The Hartree–Fock weight in trans-azomethane, from energy moments

trans-Azomethane, C₂H₆N₂, has the SMILES C/N=N/C, whose order numbers its heavy atoms. The conformer taken has these (x, y, z) in Å and their images under x → −x and (y, z) → (−y, −z): C1 (0, 0.10, −1.80), N2 (0, −0.45, −0.43), H on C1 (−0.89, 0.73, −1.96), H on C1 (0, −0.73, −2.51). Ĥ is the Coulomb Hamiltonian of 10 electrons (22 more are frozen) in 9 orbitals: 1bg² 6ag² 6bu² 2au² 7ag² of Hartree–Fock (RHF) in cc-pVDZ, and the span of their 4 most occupied MP2 natural virtuals. Its rounded integrals define a finite-basis problem, not the continuum one. Energies are in mEh, with totals counted from E(RHF) = −188.077 Eh. The Fock levels are 1bg −569 (45% on H), 6ag −537 (38% on H), 6bu −518 (35% on H), 2au −436, 7ag −372, 2bg 247, 7bu 600, 8ag 789 and 8bu 924. Percentages are uncertified weights of orbitals on atoms (all H together) and, below, of vectors in excitations i → a of the RHF determinant (only the largest are listed).

ψ is the lowest of 1374 ¹Ag states (in C₂h), with energy E₀. Bound w = |⟨Φ|ψ⟩|², for the RHF determinant Φ, from its Lanczos coefficients a_k (diagonal) and b_k, which encode its energy moments, and a sharp floor under the second level. Bounds are rounded outwards. Widths are taken from the printed bounds; other table entries, intermediate steps and diagnostics use unrounded values.

As exceptions, (V/D)², the share of the variance and the share of the slack come from the printed numbers.

The second ¹Ag level (98% 7ag² → 2bg²), rounded down, is β = 442. A verified Cholesky factorization of Ĥ − β plus a rank-one term proves that only ψ lies below it (this step needs the whole matrix, and is not timed below). So w is Φ's whole weight below 442. These are the heaviest excitations in ψ, each with the norm V and mean energy D of its part of ĤΦ, and the first-order weight (V/D)² (all uncertified):
excitation | coupling V | energy D | (V/D)² | weight in ψ
2au² → 2bg² | 121 | 818 | 0.022 | 0.017
2au 7ag → 2bg 8bu | 122 | 1480 | 0.0068 | 0.0045
7ag² → 8ag² | 73 | 1677 | 0.0019 | 0.0017
7ag² → 2bg² | 23 | 457 | 0.0025 | 0.0016
6bu 2au → 2bg 8ag | 68 | 1584 | 0.0018 | 0.0011

Their V² make up 64% of the variance, b₁² = 249.43². With a₁ = 0, Cantelli's inequality gives w ≥ 442²/(442² + 249.43²) ≈ 0.758. Next, a₂ = 1667.12, so the Ritz values are 833.56 ∓ √(833.56² + 249.43²) = −36.52 and 1703.64. As E₀ is below the first, averaging (Ĥ − 1703.64)² in Φ gives w ≤ (249.43² + 1703.64²)/1740.16² ≈ 0.980 (Gauss). For the other side, the pivots of the Lanczos matrix minus β start from d₁ = −442, with d₂ = 1667.12 − 442 + 249.43²/442 = 1365.9. Closing the chain with a* = β + b₂²/d₂ = 442 + 585.24²/1365.9 = 692.8 makes β an eigenvalue, with the levels −49.6, 442 and 1967.4 (Gauss–Radau) and the lowest eigenvector (1, −0.1987, 0.1567). No spectrum with these moments has less weight below β (Chebyshev–Markov–Stieltjes), so w ≥ 1/(1 + 0.1987² + 0.1567²) ≈ 0.939.

Repeating this for 9 steps (8 ms to find a_k and b_k), the lowest levels also enclose E₀ (Lehmann, Ritz). The last column uses the uncertified w = 0.96796:
k | a_k | b_k | d_k | a* | E₀ ≥ | E₀ ≤ | w ≥ | w ≤ | width/(1 − w)
1 | 0 | 249 | −442 | 301 | −140.8 | 0 | 0.758 | 1 | 7.6
2 | 1667 | 585 | 1366 | 693 | −49.6 | −36.5 | 0.939 | 0.980 | 1.3
3 | 2171 | 1215 | 1478 | 1441 | −43.6 | −40.0 | 0.959 | 0.974 | 0.47
4 | 2876 | 1289 | 1434 | 1601 | −42.3 | −41.2 | 0.9646 | 0.9698 | 0.16
5 | 3615 | 1520 | 2014 | 1589 | −41.88 | −41.58 | 0.9667 | 0.9686 | 0.059
6 | 3916 | 1623 | 2327 | 1574 | −41.743 | −41.659 | 0.96760 | 0.96819 | 0.018
7 | 4237 | 2119 | 2662 | 2129 | −41.707 | −41.678 | 0.96786 | 0.96809 | 0.0072
8 | 4428 | 2270 | 2299 | 2684 | −41.698 | −41.686 | 0.967931 | 0.968031 | 0.0031
9 | 4585 | 2437 | 1902 | 3566 | −41.6955 | −41.6902 | 0.967950 | 0.967999 | 0.0015

At k = 3, 60% of the slack is in the lower bound, whose spectrum puts 0.021 at 442. The true second level has 0.0010, and the heaviest excited levels have 0.0045 at 740 (37% 2au² → 2bg²), 0.0040 at 744 (57% 6ag 7ag → 2bg²) and 0.0040 at 1465 (27% 6bu 2au → 2bg 8ag), uncertified. Lowering β to 200 or 55 would leave w ≥ 0.929 or 0.777. Knowing E₀ = −41.69 would give Eckart's w ≥ 442/483.69 ≈ 0.913, and Gordon's w ≤ 1/(1 + (41.69/249.43)²) ≈ 0.973, and then [0.9629, 0.9693] at k = 2, [0.9665, 0.9683] at k = 3 and [0.96755, 0.96805] at k = 4.

Varying N2–N3 (moving its two sides rigidly), with new orbitals each time:
N2–N3 | b₁ | a₂ | b₂ | β | w ≥ (Cantelli) | w at k = 2 | w later | heaviest excitation
1.24 Å | 249 | 1667 | 585 | 442 | 0.758 | [0.939, 0.980] | [0.9667, 0.9686] at k = 5 | 1.7% 2au² → 2bg²
1.40 Å | 324 | 1719 | 720 | 333 | 0.513 | [0.855, 0.968] | [0.9368, 0.9404] at k = 6 | 3.7% 2au² → 2bg²
1.50 Å | 361 | 1688 | 761 | 269 | 0.356 | [0.778, 0.960] | [0.9142, 0.9175] at k = 7 | 5.2% 2au² → 2bg²

So w falls at each step from 1.24 Å to 1.50 Å.